A trapped atom with Weyl spin–orbit coupling

A spin-½ particle in three continuum dimensions has H = ½p² + ½r² + σ·p − 0.2σ·L, with Pauli matrices σ and ħ = m = 1. Enclose E, the lowest level of total angular momentum J = 5/2.

Bounds, including intermediate ones, are rounded outwards (lower ones down, upper ones up). Relative gaps and percentages come from the printed numbers.

The oscillator states (n, ℓ) in this sector have ℓ = 2 or 3, and energy 2n + ℓ + 3/2. On them σ·L = 2 and −4. The term in σ·p joins (n, 2) to (n, 3), with the squared element (n + 7/2), and (n, 3) to (n + 1, 2), with (n + 1). The sector is a chain with energies aᵢ and bonds bᵢ from i to i + 1:
i | n, ℓ | aᵢ | bᵢ²
0 | 0, 2 | 3.1 | 3.5
1 | 0, 3 | 5.3 | 1
2 | 1, 2 | 5.1 | 4.5
3 | 1, 3 | 7.3 | 2
4 | 2, 2 | 7.1 | 5.5
5 | 2, 3 | 9.3 | 3
6 | 3, 2 | 9.1 | 6.5
7 | 3, 3 | 11.3 | 4
8 | 4, 2 | 11.1 | 7.5
9 | 4, 3 | 13.3 | 5

Cutting the chain gives upper bounds. For lower bounds, Cauchy–Schwarz trades each bond b of the tail for shifts −w and −b²/w of its two sites. If the tail then stays above ε, there are at most as many levels below ε as negative pivots dᵢ = aᵢ − ε − bᵢ²/dᵢ₊₁.

Keep 4 sites, with w alternating between 0.5 and 0.8 from b₃ on. Site 4 becomes 7.1 − 0.8 − 2/0.5 ≥ 2.3000, and site 5 becomes 9.3 − 0.5 − 5.5/0.8 ≥ 1.9250. Every two sites these rise by 0 and 0.75. At ε = 1.9122:
  d₃ = 5.3878 − 0.5 ≈ 4.8878
  d₂ = 3.1878 − 4.5/4.8878 ≈ 2.26714
  d₁ = 3.3878 − 1/2.26714 ≈ 2.946716
  d₀ = 1.1878 − 3.5/2.946716 ≈ 0.000037
With no negative pivots, E ≥ 1.9122. The plain cut at ε = 1.9166 has
  d₃ = 5.3834
  d₂ = 3.1834 − 4.5/5.3834 ≈ 2.347497
  d₁ = 3.3834 − 1/2.347497 ≈ 2.957414
  d₀ = 1.1834 − 3.5/2.957414 ≈ −0.000066
With one negative pivot, E ≤ 1.9166.

Keep 8 sites, with w alternating between 0.5 and 0.69 from b₇ on. Site 8 becomes 11.1 − 0.69 − 4/0.5 ≥ 2.41000000, and site 9 becomes 13.3 − 0.5 − 7.5/0.69 ≥ 1.93043478. Every two sites these rise by 0 and 0.55. At ε = 1.91266070:
  d₇ = 9.3873393 − 0.5 ≈ 8.887339
  d₆ = 7.1873393 − 6.5/8.887339 ≈ 6.4559618
  d₅ = 7.3873393 − 3/6.4559618 ≈ 6.9226525356
  d₄ = 5.1873393 − 5.5/6.9226525356 ≈ 4.3928461528
  d₃ = 5.3873393 − 2/4.3928461528 ≈ 4.93205360812
  d₂ = 3.1873393 − 4.5/4.93205360812 ≈ 2.27494045815
  d₁ = 3.3873393 − 1/2.27494045815 ≈ 2.9477673559
  d₀ = 1.1873393 − 3.5/2.9477673559 ≈ 0.0000000098
With no negative pivots, E ≥ 1.91266070. The plain cut at ε = 1.91266103 has
  d₇ = 9.38733897
  d₆ = 7.18733897 − 6.5/9.38734 ≈ 6.494917
  d₅ = 7.38733897 − 3/6.494917 ≈ 6.9254393
  d₄ = 5.18733897 − 5.5/6.9254393 ≈ 4.39316552
  d₃ = 5.38733897 − 2/4.39316552 ≈ 4.93208638
  d₂ = 3.18733897 − 4.5/4.93208638 ≈ 2.27494619
  d₁ = 3.38733897 − 1/2.27494619 ≈ 2.9477681334
  d₀ = 1.18733897 − 3.5/2.9477681334 ≈ −0.0000000070
With one negative pivot, E ≤ 1.91266103.

In exact arithmetic, with gaps relative to the oscillator energy 1:
sites | first w | lower | upper | relative gap | seconds
1 | 1.3 | 1.7 | 3.2 | 1.5 | 0.03
2 | 0.5 | 1.89 | 2.03 | 0.14 | 0.04
3 | 0.93 | 1.911 | 1.948 | 0.037 | 0.04
4 | 0.5 | 1.9122 | 1.9166 | 0.0044 | 0.03
5 | 0.8 | 1.91265 | 1.91332 | 6.7e-4 | 0.04
6 | 0.5 | 1.912656 | 1.912710 | 5.4e-5 | 0.04
8 | 0.5 | 1.91266070 | 1.91266103 | 3.3e-7 | 0.04
10 | 0.5 | 1.9126607263 | 1.9126607275 | 1.2e-9 | 0.04

The eigenstate's weights on sites 0 to 7 are about 0.6681, 0.2691, 0.0520, 0.0096, 0.0010, 1.1e-4, 8.2e-6 and 6.7e-7 (uncertified). Second-order perturbation theory from site 0 gives 3.1 − 3.5/2.2 ≈ 1.509, which is below the best lower bound by 40% of 1.

The lowest level at four values of J:
J | without σ·p | lower | upper
1/2 | 1.5 | 0.65846 | 0.65847
3/2 | 2.3 | 1.25713 | 1.25714
5/2 | 3.1 | 1.91266 | 1.91267
7/2 | 3.9 | 2.60048 | 2.60049
Of these, J = 1/2 is the lowest.